Temple and Schur bounds for Mn₅ as a square pyramid

All 5 sites are Mn³⁺ (s = 2). H = Σ J Sᵢ·Sⱼ over 8 bonds (model values, cm⁻¹):
J = 16 on 1–2
J = 12 on 1–4, 3–4
J = 10 on 2–3
J = −8 on 1–5, 2–5, 3–5
J = −7 on 4–5
Bound E(S), the lowest energy of total spin S, and find the ground state's spin.

Bounds are rounded outwards (lower ones down, upper ones up), and the squared elements w and the terms of Schur's sum are rounded up. Errors and differences come from the printed numbers.

With S(…) summing spins, H is H₀ = 12 S(1,3)·S(2,4) − 8 S(1,2,3,4)·S₅ plus V = 4 S₁·S₂ − 2 S₂·S₃ + S₄·S₅. If S(1,3), S(2,4) and S(1,2,3,4) have spins a, b and c, H₀ has Kambe's levels ε = −6 a(a+1) − 6 b(b+1) + 10 c(c+1) − 4 S(S+1) + 24. Piece by piece,
  4 S₁·S₂ ≥ −4×2×(2 + 1) = −24
  −2 S₂·S₃ ≥ −2×2×2 = −8
  S₄·S₅ ≥ −2×(2 + 1) = −6
So V ≥ −24 − 8 − 6 = −38.

By Weyl, a sector's nth level is at least its nth ε − 38; ρ is this bound for n = 2. Its first Kambe state has ⟨H⟩ = η ≥ E, where each bond of V adds J × projection factors × the dot product of the groups it joins. V's squared elements w to other states follow from 6j symbols, and only nonzero ones are listed. Temple gives E ≥ η − Σw/(ρ − η) if η < ρ. The Schur complement gives E ≥ L if L < ρ and Σ w/(ε − 38 − L) ≤ η − L.

S = 3, 70 multiplets: (a, b, c) = (4, 4, 1) at ε = −244, (4, 4, 2) at −204, (3, 4, 1) at −196, (4, 3, 1) at −196, …
  η = −244 + 4×(1/2)×(1/2)×(−19) − 2×(1/2)×(1/2)×(−19) + 1×(1/4)×2 = −253, and ρ = −242.
  To (4, 4, 2) at −204: w = 77/10 = 7.7
  To (3, 4, 1) at −196: w = (4 + 2)²×5/16 = 11.25
  To (4, 3, 2) at −156: w = 9/10 = 0.9
  To (3, 3, 1) at −148: w = (4 + 2)²×135/112 < 43.393
  Temple: E ≥ −253 − 63.243/11 ≥ −258.750.
  Schur: L = −254.789 works, as 7.7/12.789 + 11.25/20.789 + 0.9/60.789 + 43.393/68.789 ≤ 0.60208 + 0.54116 + 0.01481 + 0.63082 = 1.78887 ≤ 1.789.

S = 2, 65 multiplets: (a, b, c) = (4, 4, 0) at ε = −240, (4, 4, 1) at −220, (4, 4, 2) at −180, (3, 4, 1) at −172, …
  η = −240 + 4×(1/2)×(1/2)×(−20) − 2×(1/2)×(1/2)×(−20) + 0 = −250, and ρ = −258.
  To (4, 4, 1) at −220: w = 10
  To (4, 3, 1) at −172: w = 2
  To (3, 3, 0) at −144: w = (4 + 2)²×9/7 < 46.29
  Temple fails, as η ≥ ρ.
  Schur: L = −259.173 works, as 10/1.173 + 2/49.173 + 46.29/77.173 ≤ 8.5252 + 0.0407 + 0.5999 = 9.1658 ≤ 9.173.

S = 4, 64 multiplets: (a, b, c) = (4, 4, 2) at ε = −236, (3, 4, 2) at −188, (4, 3, 2) at −188, (4, 4, 3) at −176, …
  η = −236 + 4×(1/2)×(1/2)×(−17) − 2×(1/2)×(1/2)×(−17) + 1×(1/4)×4 = −243.5, and ρ = −226.
  To (3, 4, 2) at −188: w = (4 + 2)²×99/112 < 31.8215
  To (4, 3, 2) at −188: w = (3×4 − 3×2 − 4×1)²×11/112 < 0.392858
  To (4, 4, 3) at −176: w < 6.42858
  To (3, 3, 2) at −140: w = (4 + 2)²×825/784 < 37.8827
  To (4, 3, 3) at −128: w < 0.510205
  Temple: E ≥ −243.5 − 77.035843/17.5 ≥ −247.903.
  Schur: L = −245.886 works, as 31.8215/19.886 + 0.392858/19.886 + 6.42858/31.886 + 37.8827/67.886 + 0.510205/79.886 ≤ 1.600197 + 0.019756 + 0.201612 + 0.558035 + 0.006387 = 2.385987 ≤ 2.386.

S = 5, 51 multiplets: (a, b, c) = (4, 4, 3) at ε = −216, (3, 4, 3) at −168, (4, 3, 3) at −168, (4, 4, 4) at −136, …
  η = −216 + 4×(1/2)×(1/2)×(−14) − 2×(1/2)×(1/2)×(−14) + 1×(1/4)×6 = −221.5, and ρ = −206.
  To (3, 4, 3) at −168: w = (4 + 2)²×45/28 < 57.86
  To (4, 3, 3) at −168: w = (4 − 2 − 1)²×45/28 < 1.608
  To (4, 4, 4) at −136: w < 5.417
  To (3, 3, 3) at −120: w = (4 + 2)²×165/196 < 30.31
  To (4, 3, 4) at −88: w < 0.2977
  Temple: E ≥ −221.5 − 95.4927/15.5 ≥ −227.661.
  Schur: L = −225.164 works, as 57.86/19.164 + 1.608/19.164 + 5.417/51.164 + 30.31/67.164 + 0.2977/99.164 ≤ 3.0193 + 0.084 + 0.1059 + 0.4513 + 0.0031 = 3.6636 ≤ 3.664.

Diagonalization certifies −253.85796 ≤ E(3) ≤ −253.85795. Errors from that upper end, relative to η − E ≈ −253 + 253.85795 = 0.85795, with Schur and Ritz keeping the lowest Kambe states exactly:
  Weyl: ≥ −282 (3280%)
  Temple: ≥ −258.750 (570%)
  1 state: ≥ −254.789 (109%), ≤ −253 (100%)
  2 states: ≥ −254.394 (62%), ≤ −253.189 (78%)
  4 states: ≥ −254.066 (24%), ≤ −253.402 (53%)
  6 states: ≥ −254.059 (23%), ≤ −253.418 (51%)
  10 states: ≥ −253.8611 (0.37%), ≤ −253.847 (1.3%)
  16 states: ≥ −253.85803 (<0.01%), ≤ −253.85763 (0.037%)

For other spins Weyl gives E(1) ≥ −242 from (4, 4, 1), E(6) ≥ −222 from (4, 4, 4), E(0) ≥ −194 from (4, 4, 2), and no less for the rest. That leaves S = 2 and 3 open. With every sector diagonalized, E(3) ≤ −253.85795 and any other spin has E ≥ −250.9907, so 3 is lowest, by at least 2.86725 cm⁻¹.